Is there a gap in a weighted Motzkin chain?

Each site of an infinite chain has the states |0⟩, |u⟩, |d⟩, and H = Σhᵢ, where hᵢ acts on 2 consecutive sites as P₁ + P₂ + P₃, with orthogonal projectors on
P₁: |0u⟩ − 2|u0⟩
P₂: |d0⟩ − 2|0d⟩
P₃: 2|00⟩ − 3|ud⟩
Bound Δ, the infimum of the positive spectrum over all finite defects and domain walls between zero-energy states.

All bounds are rounded outwards (lower ones down, upper ones up). The percentage width comes from the printed bounds.

The moves conserve the count N(u) − N(d). Up to period 3, the repeating patterns on which no term acts are u and d.

Upper bounds. H maps a finite defect in such patterns only to other shapes and positions of it, and any positive level among these is at least Δ (z is the Bloch phase per step, tried at ±1). A search of hundreds of defects for low levels gave this example:
- …uuu 0 uuu… only hops, in steps of 1. On it 5H = 5 − 2z − 2z⁻¹. At z = 1 this is 1/5.

On 3 sites, h₁+h₂ splits the strings on which it acts into connected classes:
000 0ud u0d ud0: [[40,−30,0,−30], [−30,58,−26,0], [0,−26,104,−26], [−30,0,−26,58]]/65, eigenvalues 0, 58/65, 72/65, 2
00u 0u0 u00 uud udu (and 1 more with this spectrum): [[33,−26,0,0,−30], [−26,65,−26,0,0], [0,−26,72,−30,0], [0,0,−30,45,0], [−30,0,0,0,45]]/65, characteristic polynomial x(4225x⁴ − 16900x³ + 23374x² − 12948x + 2313), eigenvalues 0, 0.342, 0.813, 1.19, 1.66
0uu u0u uu0 (and 1 more with this spectrum): [[1,−2,0], [−2,5,−2], [0,−2,4]]/5, eigenvalues 0, 3/5, 7/5
0du d0u du0: [[4,−2,0], [−2,2,−2], [0,−2,4]]/5, eigenvalues 0, 4/5, 6/5

Lower bounds. Let εₘ be the least nonzero level of m consecutive terms with open ends. Terms more than 1 apart commute, so their products are ≥ 0, and ‖h‖ ≤ 1. Squaring the block and adding its translates, as Knabe did, then gives Δ ≥ (mεₘ − 1)/(m − 1), which no length below makes positive. Gosset and Mozgunov's weights j(m + 1 − j) on the terms give (28/27)(ε₆ − 3/28) at m = 6. More flexibly, a semidefinite program makes Σᵢⱼhᵢhⱼ/(m − |i − j|) − γΣhᵢ/m + Y⊗1 − 1⊗Y ≥ 0 on the block, where Y acts on the excited states of m − 1 terms, within each class of strings that they connect. Over all translates Y cancels and only distant products are missing, so H² ≥ γH and Δ ≥ γ.
m | largest matrix | εₘ ≥ | in the class of | Gosset–Mozgunov | unknowns in Y | γ | seconds
2 | 5 | 0.3422 | 00u | none | 3 | fails (≈ −0.28) | 0.02
3 | 12 | 0.2304 | 000u | none | 35 | 0.0872 | 0.07
4 | 30 | 0.1875 | 0000u | none | 300 | 0.109 | 0.2
5 | 76 | 0.1647 | 00000u | 0.0238 | 2394 | 0.111 | 5
6 | 196 | 0.1511 | 000000u | 0.0455 | – | not run | 0.4

What mattered at m = 4. Each version of that inequality is limited by a worst block state (uncertified), whose products at distance 0, 1, … add up to about the best γ, in units of its energy. With Y = 0 it has 14, 36, 36, 14% of its energy on successive terms (averaged over degenerate states), whereas Y forces equal shares.
version | % of its energy in the leading parts of h | products by distance | γ
Y = 0 | P₁: 40, P₂: 40, P₃: 20 | 1.000, −1.114, 0.053, 0.001 | none
no products beyond distance 1 | P₁: 38.4, P₂: 38.4, P₃: 23.2 | 1.0000, −0.9941 | 0.00588
full | P₁: 41, P₂: 41, P₃: 18 | 1.000, −0.932, 0.042, 0.001 | 0.109

So 0.111 ≤ Δ ≤ 1/5, a width of 45% of the upper bound.